A spin-1 Coulomb problem with Rashba coupling, in an in-plane Zeeman field

In effective atomic units, H = ½p² + (S_xp_y − S_yp_x) − 0.25S_x − 1/r, with spin-1 matrices S. Enclose E, the lowest level with even parity under x → −x combined with 2S_x² − 1, in the 2D continuum.

Bounds are rounded outwards (lower ones down, upper ones up), and each ε up to which W ≥ 0 is proved is rounded down. Gaps and percentages come from the printed numbers.

Without the attraction, H₀ has the lowest band ½p² − √((p_y − 0.25)² + p_x²). At its minimum the spin lies along the field, and the energy is E₀ = −1²/2 − 0.25 = −0.75. Below, a label (m, spin) stands for its normalized projection on the mirror sector, so that m = 0 with +1 has the spinor (|+1⟩ + |−1⟩)/√2.

Absorbing the coupling into a matrix gauge field costs at most (1 + 1)/2, so the diamagnetic inequality gives E ≥ −2 − 1 − 0.25 = −3.25. Giving 0.33p² to the attraction puts its lowest level in this sector, n = 1/2, at −2/0.66. Then the band of H₀ − 0.33p² starts at −1²/0.68 − 0.25 = −117/68. Together, E ≥ −4.751. From above, the trial function e^(−λr) with n, m, spin = 1/2, 0, 0 has ⟨H⟩ = 0.5λ² − 2λ, and λ = 2 gives E ≤ −2.

To prove E ≥ ε, show that H − ε has no negative eigenvalue. For a share t of the kinetic energy, write H − ε = [t(p² + λ²)/2 − 1/r] + W. The bracket is diagonal in the Sturmians, which are Coulomb functions with the common exponent λ and ⟨1/r⟩ = 1. Its entries are tλn − 1, with n = radial nodes + |m| + ½, so only the first few are negative. If W ≥ 0, then W ≥ WP(PWP)⁻¹PW for any projector P (Aronszajn), and with P on a few Sturmians that leaves a finite matrix.

Now P takes all Sturmians with n ≤ N. The upper bound is Rayleigh–Ritz's in the same shells, with its own λ, and both are checked in interval arithmetic.
N | functions | λ | t | lower | upper | gap/binding | seconds, given λ
1/2 | 2 | 2.4 | 0.59 | −3.21 | −2.25 | 0.43 | 0.009
3/2 | 7 | 2.4 | 0.56 | −3.017 | −2.961 | 0.025 | 0.009
5/2 | 15 | 2.4 | 0.56 | −3.00230 | −2.9986 | 0.0016 | 0.01
9/2 | 40 | 2.4 | 0.56 | −3.0013569 | −3.0013444 | 5.6e-6 | 0.01
13/2 | 77 | 2.4 | 0.56 | −3.001353748 | −3.001353709 | 1.7e-8 | 0.02
The binding energy obeys 2.251353709 ≤ E₀ − E ≤ 2.251353748, and relative gaps use its lower end. The earlier lower bounds fall short of the best upper one by 11% (diamagnetic inequality) and 78% (shared kinetic energy).

At N = 5/2 and λ = 2.4, a small t leaves more Sturmians with tλn < 1, and a large t makes W ≥ 0 fail sooner:
t | 1/(tλ) | W ≥ 0 is proved up to ε = | lower
0.06 | 6.94 | −0.955 | none found
0.1 | 4.17 | −1.094 | none found
0.3 | 1.39 | −1.829 | −3.0092
0.56 | 0.744 | −3.000 | −3.00230
0.78 | 0.534 | −4.770 | −4.77

The best Ritz function's moments (uncertified), with the first trial's in brackets, are ⟨1/r⟩ ≈ 4.13 (4.00), ⟨r⟩ ≈ 0.477 (0.500), ⟨S_xp_y − S_yp_x⟩ ≈ −1.49 (0) and ⟨S_x⟩ ≈ 0.759 (0). The weights of abs(m) = 0, 1 and 2 are 0.81575, 0.18130 and 0.00295.

Varying the Zeeman field:
Zeeman field | E₀ | binding at least | at most
0 | −0.5 | 2.3828 | 2.3829
0.125 | −0.625 | 2.2936 | 2.2938
0.25 | −0.75 | 2.2513 | 2.2514
0.5 | −1 | 2.2122 | 2.2123
1 | −1.5 | 2.1766 | 2.1767

The sector's lowest level of H + gS_x is concave in g, and its slope is the mean ⟨S_x⟩. So the chords between lower bounds at ±g and E ≤ −3.001353709 enclose that mean.
g | lower at g | lower at −g | mean ≥ | ≤
0.07 | −2.951471875 | −3.056819958 | 0.712 | 0.793
0.007 | −2.996065698 | −3.006696184 | 0.7554 | 0.7633
0.0008 | −3.000746593 | −3.001961613 | 0.75889 | 0.75988